Stretching zero-point energy of difluorodisulfane

Consider the 3 bonds of difluorodisulfane (SMILES FSSF), with the dihedral F–S–S–F near 90°, leaving out all other motion: 1 and 2 are S–F (1.651 Å, a = 1.98 Å⁻¹); 3 is S–S (1.905 Å, a = 1.93 Å⁻¹). With Δrᵢ a bond's extension and aᵢ its Morse parameter, let xᵢ = aᵢΔrᵢ ∈ ℝ, pᵢ = −i∂/∂xᵢ and yᵢ = 1 − exp(−xᵢ). Wilson's kinetic matrix and B3LYP/def2-TZVPP force constants, rounded and without couplings under 0.4%, give symmetric matrices g and f. In cm⁻¹, H = p·gp + y·fy, with

p·gp = 5.55(p₁² + p₂²) + 3.93p₃² − 1.3(p₁p₃ + p₂p₃),
y·fy = 21400(y₁² + y₂²) + 25300y₃² + 2800y₁y₂ + 5500(y₁y₃ + y₂y₃).

Bound its lowest eigenvalue E. All claims are about this model, not about experiment.

Bounds, including any figure marked "at least", are rounded outwards (lower ones down, upper ones up); within lower bounds, ε and d·η/2 are rounded up, and the bonds' energies down, while the full N is shrunk slightly. The percentages below come from the printed numbers.

Uncoupled, each bond would be a Morse oscillator with energy √(gᵢᵢfᵢᵢ) − gᵢᵢ/4, in all 2·343.243 + 314.341 = 1000.827. Since |2gᵢⱼpᵢpⱼ| ≤ ε(gᵢᵢpᵢ² + gⱼⱼpⱼ²) for ε = |gᵢⱼ|/√(gᵢᵢgⱼⱼ), and likewise for f, paying for the cross terms leaves the shares (0.86, 0.86, 0.72) of the gᵢᵢ and (0.815, 0.815, 0.762) of the fᵢᵢ. So E ≥ 2·287.33 + 232.85 = 807.51, and with one quantum in bond 3 the next level is at least 1268.97.

Completing a square with any vector field F(x) gives p·gp ≥ div F − F·g⁻¹F. Take F = N(y − η) for a matrix N with diagonal d, so that div F = Σdᵢ(1 − yᵢ), and put η = f⁻¹d/2. What remains is a quadratic form, and

E ≥ tr N − d·η/2 whenever f − Nᵀg⁻¹N ⪰ 0.

For N = diag(333.1, 333.1, 308) that matrix has the pivots 1010, 15.9, 3.51, and E ≥ 974.2 − 2.96. The choice N = √(gf) makes the matrix vanish. Its trace is half the sum of the harmonic frequencies 618.1, 666.3, 702.3, which before their rounding is at least 993.367. It has d = (341.90, 341.90, 309.57) and η = (0.00694, 0.00694, 0.00461), whose unrounded values give d·η/2 ≤ 3.087. A rounded version that passes the test exactly is N = [341.89, 8.73, −1.79; 8.73, 341.89, −1.79; −6.08, −6.08, 309.56], which gives 990.253.

From above, take the product of exp(−bᵢ(1 − mᵢ)xᵢ + bᵢyᵢ), with b = (62.1, 62.1, 80.24) and means ⟨y⟩ = m = (0.00699, 0.00699, 0.00471). Its energy is 499.17 (kinetic) + 499.11 (variances) + 3.15 (m·fm). Ritz's method multiplies it by polynomials in y. Each distance below is to the best opposite bound, 990.3078 or 990.3105, relative to the anharmonic correction 3.087.

method | bound | distance | time
N diagonal | ≥ 971.24 | 618% | 20 ms
N on bonds that meet (7 entries) | ≥ 978.6 | 379% | 20 ms
N full (9 entries) | ≥ 990.280 | 0.99% | 2 ms
degree 0 (1 function) | ≤ 1001.5 | 363% | 20 ms
degree 2 (10 functions) | ≤ 990.55 | 7.8% | 20 ms
degree 4 (35 functions) | ≤ 990.3167 | 0.29% | 30 ms
degree 6 (84 functions) | ≤ 990.3105 | 0.087% | 30 ms

Temple's inequality, with the variance 0.7491 at degree 6 and the next level's bound 1268.97, gives E ≥ 990.3078. That beats the full N. So 990.3078 ≤ E ≤ 990.3105 for difluorodisulfane, and the uncoupled value is too high by at least 10.

Forcing some entries of N to zero, and maximizing its trace again, shows what the 2 kinds of pair with the largest |NᵢⱼNⱼᵢ| are worth; the loss is the fall in the lower bound. Couplings are relative to the geometric mean of the diagonal, and the correlation of the y's is the Ritz state's.

pairs | bonds | in g | in f | correlation | loss
(1,2) | S–F, S–F | 0 | 0.065 | −0.026 | 12
(1,3) (2,3) | S–F, S–S | −0.139 | 0.118 | −0.125 | 12

Gaps and ratios use the printed bounds unless stated. Intermediate decimals and uncertified values are each rounded from full precision. The final lower bound is from Temple's inequality. The rounded N that is printed proves less.